He₃⁵⁺ as a scalene triangle: a lower bound from the local energy, built term by term

An electron moves around these fixed nuclei, with positions (x, y, z) in bohr:
  1: charge 2 at (−1, 0.09, 0)
  2: charge 2 at (0.31, 1.01, 0)
  3: charge 2 at (0.7, −1.1, 0)
E is the ground-state energy. In atomic units, without the constant repulsion between the nuclei, H = −∇²/2 + V, where V is the sum over the nuclei of −(charge)/(distance from the nucleus). Write Δ for ∇².
A variational calculation with many Gaussians gives E ≈ −4.5709 (computed). The task is to prove a lower bound without a basis set.

Terms that are alike share a coefficient, and are written as sums:
  Σ is over all the nuclei
  Σ_A is over nucleus 1
  Σ_B is over nucleus 2
  Σ_C is over nucleus 3
  Σ_K is over the pair (1, 2), 1.6 apart
  Σ_L is over the pair (1, 3), 2.1 apart
  Σ_M is over the pair (2, 3), 2.1 apart
  Σ_T is over the triple (1, 2, 3)
Inside a sum, a, b and d are the electron's distances from the first, second and third nucleus. So |∇a| = 1 and Δa = 2/a, and c = ∇a·∇b is the cosine of the angle between the directions to the two nuclei. Also r² = x² + y² + z².

The local energy of φ = exp(−S) is
  W = Hφ/φ = V + ΔS/2 − |∇S|²/2.
For any state ψ, integration by parts gives ⟨ψ|H − W|ψ⟩ = ∫|∇ψ − ψ∇φ/φ|²/2 ≥ 0, so E ≥ inf W (Barta's inequality). Here S must be finite inside the region. It may have cusps, but no kink across a surface, which would add a delta function to W. W is concave in the coefficients of S, so optimizing them is a convex problem with one constraint for each configuration, and only a few constraints are active. Adding a multiple of f to S changes W at the rate Δf/2 − ∇S·∇f. It can raise the best bound by at most its coefficient times the sum of these rates, weighted by the active constraints' Lagrange multipliers. Limits are for ε → 0⁺. Where W diverges, the constraint is that its leading coefficient is not negative, and the rates are those of that coefficient. The rates use the printed coefficients. Multipliers and optimized values are only computed. The multipliers add up to 1, apart from those where W diverges, and negligible ones are left out. “Proved” means that W ≥ the bound was verified for all configurations by interval arithmetic on boxes, with 1/r as a coordinate far away, and with each pole bounded through its coefficient. Proved bounds are rounded down, and the gaps and their percentages come from the bounds and E as printed.

Start with S = α Σ_A(a) + β Σ_B(a) + γ Σ_C(a), a product of orbitals on all the nuclei. W's poles at the nuclei must not be negative, so α ≥ 2, β ≥ 2 and γ ≥ 2. But far away all the ∇a are parallel, so |∇S|² tends to at least 36, and the best bound is only −18. S needs each cusp only near its own nucleus.

Each new term comes from a scan of simple ones, with additive constants sized from the variational calculation. Every candidate in turn is added, with all the coefficients roughly optimized, and one is picked by how close its bound comes to the computed E, with a penalty for a long formula. The other candidates shown are sampled afterwards, favouring those that gain, but leaving out any that beat it or nearly tie. Pairs of the candidates shown are tried too, though some may be skipped. A pair is kept only if it looks clearly better than those tried that include the term picked and have no tiny coefficient. The search also tries dropping a term that it added earlier, or changing any additive constant in it. These tries are reported only when they are adopted.

Round 1. About 240 candidates are tried for a term δf, including these:
  f = ln(0.7 Σ_A(exp(−2.5a)) + Σ_B(exp(−2.5a)) + Σ_C(exp(−2.5a))).
  f = 1/Σ(a), for which, with m for the sum, ∇m = Σ((1)∇a), Δm = Σ(2/a) and Δf = 2|∇m|²/m³ − Δm/m².
  f = Σ_C(ln(2 + a²)), Δf = Σ_C(6/(2 + a²) − 4a²/(2 + a²)²).
  f = ln(Σ(exp(−1.5a))), for which, with m for the sum, ∇m = Σ((−1.5 exp(−1.5a))∇a), Δm = Σ((2.25 − 3/a) exp(−1.5a)) and Δf = Δm/m − |∇m|²/m².
  f = Σ_T(ln(a² + b² + d²)).
  f = Σ_L(b/(2 + a)), Δf = Σ_L(2/(b(2 + a)) − 2b/(a(2 + a)²) − 2c/(2 + a)² + 2b/(2 + a)³).
  f = Σ_L((a − b)²), Δf = Σ_L(12 − 4a/b − 4b/a − 4c).
With all the coefficients optimized again:
  f | best δ | bound
  ln(0.7 Σ_A(exp(−2.5a)) + Σ_B(exp(−2.5a)) + Σ_C(exp(−2.5a))) | −0.70 | −5.16
  1/Σ(a) | −5.4 | −15.67
  Σ_C(ln(2 + a²)) | no gain (meaning under about 1% of what is left to gain)
  ln(Σ(exp(−1.5a))) | −1.4 | −4.75
  Σ_T(ln(a² + b² + d²)) | no gain
  Σ_L(b/(2 + a)) | −8.9 | −10.38
  Σ_L((a − b)²) | −0.28 | −9.16
Keep ln(Σ(exp(−1.5a))), so that S = α Σ_A(a) + β Σ_B(a) + γ Σ_C(a) + δ ln(Σ(exp(−1.5a))).
With δ = −1.4, γ = 0.1, β = 0.18 and α = 0.19, E ≥ −4.764 is proved, which leaves a gap of 0.19 to the computed E.
At the optimum, the active constraints are:
  (1) (−0.15, 0.14, 0.53), 1.0 from nucleus 1: multiplier 0.71
  (2) (−1.27, 0.04, 0), 0.27 from nucleus 1: multiplier 0.16
  (3) (0.45, 1.23, 0), 0.26 from nucleus 2: multiplier 0.13

Round 2. About 240 candidates are tried for a term ηf, including these:
  f = Σ_L((a − b)²).
  f = √(2 + r²), Δf = 3/√(2 + r²) − r²/((2 + r²)√(2 + r²)).
  f = Σ_M((a − b)²), Δf = Σ_M(12 − 4a/b − 4b/a − 4c).
  f = ln(Σ_A(exp(−2.5a)) + Σ_B(exp(−2.5a)) + 2 Σ_C(exp(−2.5a))).
With all the coefficients optimized again:
  f | rates at (1), (2), (3) | weighted sum | best η | bound
  Σ_L((a − b)²) | 3.1, −9.9, 1.2 | 0.77 | 0.010 | −4.750
  √(2 + r²) | 0.58, −0.96, −1.0 | 0.13 | 0.64 | −4.699
  Σ_M((a − b)²) | 2.9, 1.3, −11 | 0.84 | 0.013 | −4.749
  ln(Σ_A(exp(−2.5a)) + Σ_B(exp(−2.5a)) + 2 Σ_C(exp(−2.5a))) | 1.7, −2.6, −3.1 | 0.39 | 0.11 | −4.721
Keep √(2 + r²), so that S = α Σ_A(a) + β Σ_B(a) + γ Σ_C(a) + δ ln(Σ(exp(−1.5a))) + η√(2 + r²).
With η = 0.64, δ = −1.554, γ = −0.148, β = −0.05 and α = −0.046, E ≥ −4.704 is proved, which leaves a gap of 0.13.

Round 3. About 230 candidates are tried for a term ζf, including these:
  f = Σ_K(ab/(0.5 + a + b)), Δf = Σ_K(2a/(b(0.5 + a + b)) + 2b/(a(0.5 + a + b)) + 2c/(0.5 + a + b) − 2a(2 + c)/(0.5 + a + b)² − 2b(2 + c)/(0.5 + a + b)² + 4ab(1 + c)/(0.5 + a + b)³).
  f = ln(Σ_A(exp(−2a)) + Σ_B(exp(−2a)) + 2 Σ_C(exp(−2a))).
  f = y/√(2 + r²), Δf = 3r²y/((2 + r²)²√(2 + r²)) − 5y/((2 + r²)√(2 + r²)).
  f = ln(0.7 Σ_A(exp(−a)) + Σ_B(exp(−a)) + Σ_C(exp(−a))).
  f = Σ_K((a − b)⁴), Δf = Σ_K(8(a − b)³/a − 8(a − b)³/b + 24(1 − c)(a − b)²).
  f = x²/√(0.2 + r²), Δf = −7x²/((0.2 + r²)√(0.2 + r²)) + 3r²x²/((0.2 + r²)²√(0.2 + r²)) + 2/√(0.2 + r²).
  f = ln(Σ_A(exp(−2.5a)) + Σ_B(exp(−2.5a)) + 2 Σ_C(exp(−2.5a))).
With all the coefficients optimized again:
  f | best ζ | bound
  Σ_K(ab/(0.5 + a + b)) | no gain
  ln(Σ_A(exp(−2a)) + Σ_B(exp(−2a)) + 2 Σ_C(exp(−2a))) | 0.36 | −4.649
  y/√(2 + r²) | −0.023 | −4.696
  ln(0.7 Σ_A(exp(−a)) + Σ_B(exp(−a)) + Σ_C(exp(−a))) | −0.86 | −4.672
  Σ_K((a − b)⁴) | −0.00079 | −4.696
  x²/√(0.2 + r²) | 0.021 | −4.690
  ln(Σ_A(exp(−2.5a)) + Σ_B(exp(−2.5a)) + 2 Σ_C(exp(−2.5a))) | 0.12 | −4.662
Keep ln(Σ_A(exp(−2a)) + Σ_B(exp(−2a)) + 2 Σ_C(exp(−2a))), so that S = α Σ_A(a) + β Σ_B(a) + γ Σ_C(a) + δ ln(Σ(exp(−1.5a))) + η√(2 + r²) + ζ ln(Σ_A(exp(−2a)) + Σ_B(exp(−2a)) + 2 Σ_C(exp(−2a))).
With ζ = 0.37, η = 0.6, δ = −2.102, γ = −0.177, β = −0.08 and α = −0.07, E ≥ −4.65 is proved, which leaves a gap of 0.079.
At the optimum, the active constraints are:
  (1) (0.04, −0.12, 0.65), 1.2 from nucleus 1: multiplier 0.56
  (2) (−1.09, 0.53, 0), 0.45 from nucleus 1: multiplier 0.44
  (3) (0.7 + ε, −1.1, 0), on nucleus 3: εW → γ − 1.38δ − 1.97ζ − 2 (to three digits), multiplier 0.31

Round 4. About 220 candidates are tried for a term κf, including these:
  f = ln(0.5 Σ_A(exp(−2.5a)) + Σ_B(exp(−2.5a)) + Σ_C(exp(−2.5a))).
  f = Σ_C(ln(0.2 + a)), Δf = Σ_C(2/(a(0.2 + a)) − 1/(0.2 + a)²).
  f = z²/√(0.2 + r²), Δf = −7z²/((0.2 + r²)√(0.2 + r²)) + 3r²z²/((0.2 + r²)²√(0.2 + r²)) + 2/√(0.2 + r²).
  f = Σ_L(1/(a + b)), Δf = Σ_L(−2/(a(a + b)²) − 2/(b(a + b)²) + 4(1 + c)/(a + b)³).
  f = y/(2 + r²)², Δf = 24r²y/(2 + r²)⁴ − 20y/(2 + r²)³.
With all the coefficients optimized again:
  f | rates at (1), (2), (3) | weighted sum | best κ | bound
  ln(0.5 Σ_A(exp(−2.5a)) + Σ_B(exp(−2.5a)) + Σ_C(exp(−2.5a))) | 2.1, 0.10, −2.5 | 0.45 | 0.039 | −4.633
  Σ_C(ln(0.2 + a)) | 0.21, −0.65, 5.0 | 1.4 | 0.0065 | −4.642
  z²/√(0.2 + r²) | −2.1, 0.77, 0 | −0.84 | −0.0033 | −4.646
  Σ_L(1/(a + b)) | 0.024, 0.30, −0.23 | 0.074 | 0.098 | −4.643
  y/(2 + r²)² | 0.12, −0.11, 0 | 0.019 | 0.14 | −4.647
Keep ln(0.5 Σ_A(exp(−2.5a)) + Σ_B(exp(−2.5a)) + Σ_C(exp(−2.5a))), so that S = α Σ_A(a) + β Σ_B(a) + γ Σ_C(a) + δ ln(Σ(exp(−1.5a))) + η√(2 + r²) + ζ ln(Σ_A(exp(−2a)) + Σ_B(exp(−2a)) + 2 Σ_C(exp(−2a))) + κ ln(0.5 Σ_A(exp(−2.5a)) + Σ_B(exp(−2.5a)) + Σ_C(exp(−2.5a))).
With κ = 0.04, ζ = 0.36, η = 0.7, δ = −2.2, γ = −0.233, β = −0.14 and α = −0.115, E ≥ −4.635 is proved, which leaves a gap of 0.064.
At the optimum, the active constraints are:
  (1) (−0.1, 1.2, 0), 0.45 from nucleus 2: multiplier 0.42
  (2) (0.07, −0.15, 0.65), 1.3 from nuclei 1 and 3: multiplier 0.3
  (3) (−0.77, −0.01, 0.64), 0.69 from nucleus 1: multiplier 0.28
  (4) (0.7 + ε, −1.1, 0), on nucleus 3: εW → γ − 1.38δ − 1.97ζ − 2.48κ − 2 (to three digits), multiplier 0.31

Round 5. About 210 candidates are tried for a term νf, including these:
  f = Σ_K(1/(2 + ab)), Δf = Σ_K(−2a/(b(2 + ab)²) − 2b/(a(2 + ab)²) − 2c/(2 + ab)² + 2a²/(2 + ab)³ + 2b²/(2 + ab)³ + 4abc/(2 + ab)³).
  f = Σ_K(ln(a + b)), Δf = Σ_K(2/(a(a + b)) + 2/(b(a + b)) − 2(1 + c)/(a + b)²).
  f = ln(Σ(a)), for which, with m for the sum, ∇m = Σ((1)∇a), Δm = Σ(2/a) and Δf = Δm/m − |∇m|²/m².
  f = Σ_C(a²/(0.2 + a)), Δf = Σ_C(6/(0.2 + a) − 6a/(0.2 + a)² + 2a²/(0.2 + a)³).
  f = Σ_K(ln(a² + b²)), Δf = Σ_K(12/(a² + b²) − 4a²/(a² + b²)² − 4b²/(a² + b²)² − 8abc/(a² + b²)²).
  f = Σ_B(ln(2 + a)), Δf = Σ_B(2/(a(2 + a)) − 1/(2 + a)²).
With all the coefficients optimized again:
  f | rates at (1), (2), (3), (4) | weighted sum | best ν | bound
  Σ_K(1/(2 + ab)) | 0.018, 0.11, 0.19, 0 | 0.094 | 0.037 | −4.630
  Σ_K(ln(a + b)) | 0.27, −0.37, −0.58, 0 | −0.16 | −0.074 | −4.625
  ln(Σ(a)) | −0.22, −0.035, −0.27, 0.24 | −0.10 | −0.19 | −4.621
  Σ_C(a²/(0.2 + a)) | −1.3, 0.66, 0.12, 0 | −0.31 | −0.014 | −4.630
  Σ_K(ln(a² + b²)) | 0.905, −0.529, −0.729, 0 | 0.017 | no gain
  Σ_B(ln(2 + a)) | 0.097, −0.11, −0.16, 0 | −0.037 | −0.036 | −4.632
Keep ln(Σ(a)), so that S = α Σ_A(a) + β Σ_B(a) + γ Σ_C(a) + δ ln(Σ(exp(−1.5a))) + η√(2 + r²) + ζ ln(Σ_A(exp(−2a)) + Σ_B(exp(−2a)) + 2 Σ_C(exp(−2a))) + κ ln(0.5 Σ_A(exp(−2.5a)) + Σ_B(exp(−2.5a)) + Σ_C(exp(−2.5a))) + ν ln(Σ(a)).
With ν = −0.2, κ = 0.05, ζ = 0.33, η = 0.6, δ = −2.137, γ = −0.133, β = −0.037 and α = −0.026, E ≥ −4.622 is proved, which leaves a gap of 0.051.
At the optimum, the active constraints are:
  (1) (−0.09, 1.35, 0), 0.52 from nucleus 2: multiplier 0.5
  (2) (0.1, −0.2, 0), 1.1 from nuclei 1 and 3: multiplier 0.28
  (3) (0.16, 0.45, 0), 0.58 from nucleus 2: multiplier 0.1
  (4) (0.3, 0.8, 0.9), 0.92 from nucleus 2: multiplier 0.08
  (5) (−1.3, −0.5, 0), 0.66 from nucleus 1: multiplier 0.04
  (6) (0.7 + ε, −1.1, 0), on nucleus 3: εW → γ − 1.38δ − 1.97ζ − 2.48κ + 0.237ν − 2 (to three digits), multiplier 0.29

Round 6. About 200 candidates are tried for a term τf, including these:
  f = Σ_L(ln(0.2 + (a − b)²)), Δf = Σ_L(4(a − b)/(a(0.2 + (a − b)²)) − 4(a − b)/(b(0.2 + (a − b)²)) + 4(1 − c)/(0.2 + (a − b)²) + 8(a − b)²(c − 1)/(0.2 + (a − b)²)²).
  f = Σ_T(abd/(a + b + d)³).
  f = Σ_K(b/(2 + a)), Δf = Σ_K(2/(b(2 + a)) − 2b/(a(2 + a)²) − 2c/(2 + a)² + 2b/(2 + a)³).
  f = Σ_M(1/(a² + b²)), Δf = Σ_M(−12/(a² + b²)² + 8a²/(a² + b²)³ + 8b²/(a² + b²)³ + 16abc/(a² + b²)³).
  f = Σ_K(ln(2 + ab)), Δf = Σ_K(2a/(b(2 + ab)) + 2b/(a(2 + ab)) + 2c/(2 + ab) − a²/(2 + ab)² − b²/(2 + ab)² − 2abc/(2 + ab)²).
  f = ln(0.5 + r²), Δf = 6/(0.5 + r²) − 4r²/(0.5 + r²)².
With all the coefficients optimized again:
  f | rates at (1), (2), (3), (4), (5), (6) | weighted sum | best τ | bound
  Σ_L(ln(0.2 + (a − b)²)) | −2.9, 16, 1.7, 1.2, 0.050, −0.92 | 3.0 | 0.00089 | −4.619
  Σ_T(abd/(a + b + d)³) | −0.018, −0.039, −0.030, −0.022, −0.028, 0.059 | −0.0087 | −0.21 | −4.619
  Σ_K(b/(2 + a)) | −0.023, 0.11, 0.31, −0.19, −0.47, 0 | 0.016 | 0.035 | −4.620
  Σ_M(1/(a² + b²)) | 0.25, −0.73, −0.67, 0.21, 0.16, 0 | −0.12 | −0.052 | −4.616
  Σ_K(ln(2 + ab)) | −0.25, 0.16, 0.34, −0.74, −0.96, 0 | −0.14 | −0.0080 | −4.620
  ln(0.5 + r²) | −1.6, 4.6, 4.3, −1.4, −1.7, 0 | 0.74 | 0.016 | −4.613
Keep ln(0.5 + r²), so that S = α Σ_A(a) + β Σ_B(a) + γ Σ_C(a) + δ ln(Σ(exp(−1.5a))) + η√(2 + r²) + ζ ln(Σ_A(exp(−2a)) + Σ_B(exp(−2a)) + 2 Σ_C(exp(−2a))) + κ ln(0.5 Σ_A(exp(−2.5a)) + Σ_B(exp(−2.5a)) + Σ_C(exp(−2.5a))) + ν ln(Σ(a)) + τ ln(0.5 + r²).
With τ = 0.016, ν = −0.3, κ = 0.036, ζ = 0.36, η = 0.55, δ = −2.15, γ = −0.103, β = −0.0088 and α = 0, E ≥ −4.615 is proved, which leaves a gap of 0.044.

In all, S = −0.0088 Σ_B(a) − 0.103 Σ_C(a) − 2.15 ln(Σ(exp(−1.5a))) + 0.55√(2 + r²) + 0.36 ln(Σ_A(exp(−2a)) + Σ_B(exp(−2a)) + 2 Σ_C(exp(−2a))) + 0.036 ln(0.5 Σ_A(exp(−2.5a)) + Σ_B(exp(−2.5a)) + Σ_C(exp(−2.5a))) − 0.3 ln(Σ(a)) + 0.016 ln(0.5 + r²)
gives E ≥ −4.615. The gap is 0.96% of the binding energy, −E.